Three electrons in a triple well, in one dimension

Three electrons (ħ = m = 1) move in the continuum on the whole line, in the potential v(x) = −7 exp(−(x + 3)²/0.5625) − 6.5 exp(−x²/0.5625) − 6 exp(−(x − 3)²/0.5625). They have the softened Coulomb repulsion w(r) = 1/√(r² + 0.25). E is the lowest doublet, and E′ the lowest quartet.

Bounds, including those on v, orbital energies and Onsager's cost, are rounded outwards (lower ones down, upper ones up). Tabulated gaps and the percentage recovered come from the printed numbers.

Cutting the line at ±6 with Neumann conditions can only lower E, and v ≥ −0.001 outside. With one, two or three electrons out there, their repulsion dropped and the rest bounded as below, the energy is at least −8.936 − 0.001 = −8.937, −4.842 − 2 × 0.001 = −4.844 or −3 × 0.001 = −0.003. So a lower bound for |x| < 6 holds on the whole line, up to −8.937.

Inside the cuts, orbitals 1 to 6 have energies of at least −4.842, −4.433, −4.027, −1.396, −1.132, −0.838. Dropping w gives E ≥ −2 × 4.842 − 4.433 = −14.117.

Onsager: w is positive definite, so the three electrons with countercharges 1.2, 0.8 and 0.6 at −3, 0 and 3 have energy ≥ 0, self-terms included. In place of their repulsion, v gains 1.2w(|x + 3|) + 0.8w(|x|) + 0.6w(|x − 3|), at a cost of ½(3 + 1.2² + 0.8² + 0.6²)w(0) + 1.44w(3) + 0.72w(6) ≤ 6.034. The new levels inside the cuts give E ≥ −2 × 2.554 − 2.482 − 6.034 = −13.624, recovering 30% of w's effect (about 1.66).

A preliminary trial state gives E ≤ −12.45. Bazley's inequality w ≥ P[P(w + c)⁻¹P]⁻¹P − c holds for any projection P and shift c > 0. If P keeps the orbital products with energy under the cutoff −12.45 + 3c, all others stay at or above −12.45, and a finite matrix gives the bound. Projected singly, the pairs in the orbitals (1,1,2), even or odd under exchange, would trade means for harmonic means:
pair | number | ⟨w⟩ | 1/⟨1/(w + 0.5)⟩ − 0.5
(1,1) even | 1 | 1.559 | 1.479
(1,2) odd | 1.5 | 0.340 − 0.001 ≈ 0.339 | 0.335
(1,2) even | 0.5 | 0.340 + 0.001 ≈ 0.341 | 0.335
First order is about −14.117 + 1.559 + 1.5 × 0.339 + 0.5 × 0.341 ≈ −11.879. The cutoff −10.95 keeps nine doublets and gives −12.463. The best trial state's main configurations in the first eight orbitals have these uncertified weights.
orbitals | energy | in that matrix's lowest state | in the best trial state
(1,2,3) | −4.842 − 4.433 − 4.027 = −13.302 | 0.9977 | 0.9971
(1,2,2) | −4.842 − 2 × 4.433 = −13.708 | 0.0011 | 0.0011
(1,1,3) | −2 × 4.842 − 4.027 = −13.711 | 0.0008 | 0.0008
(1,3,3) | −4.842 − 2 × 4.027 = −12.896 | 0.0002 | 0.0002
(2,3,4) | −4.433 − 4.027 − 1.396 = −9.856 | left out | 0.0002
(1,2,6) | −4.842 − 4.433 − 0.838 = −10.113 | left out | 0.0002
all others | – | 0.0002 | 0.0004

Rayleigh–Ritz with walls at ±6 gives upper bounds, and gaps are relative to w's effect, 1.66.
c | cutoff | Neumann states | lower | upper | gap | time
0.5 | −10.95 | 9 | −12.463 | −12.452 | 0.66% | 30 ms
1 | −9.45 | 32 | −12.45497 | −12.45435 | 0.037% | 30 ms
2 | −6.45 | 104 | −12.454581 | −12.454518 | 0.0038% | 40 ms
3 | −3.45 | 267 | −12.454550 | −12.454536 | 0.00084% | 60 ms
Neumann cuts at ±4 give −12.690 inside and −10.227 outside, and walls there give −12.240. Neumann cuts at ±5 give −12.456 inside and −8.942 outside, and walls there give −12.453. Altogether −12.454550 ≤ E ≤ −12.454536. Even without w, the enclosures of the orbital energies would leave a gap of 4.1×10⁻⁶.

The same method encloses the other state.
state | bound without w (inside the cuts) | main orbitals and weight | lower | upper | minus E
lowest quartet | −13.302 | (1,2,3), over 99% | −12.454290 | −12.454277 | [0.000246, 0.000273]

Other repulsions give:
w | E | E′ − E
0.1/√(r² + 0.25) | [−13.89147, −13.89131] | [0.67620, 0.67638]
0.25/√(r² + 0.25) | [−13.55721, −13.55638] | [0.46831, 0.46916]
0.5/√(r² + 0.25) | [−13.0028, −13.0002] | [0.12365, 0.12627]
1.5/√(r² + 0.25) | [−12.03322, −12.03319] | [0.00013, 0.00018]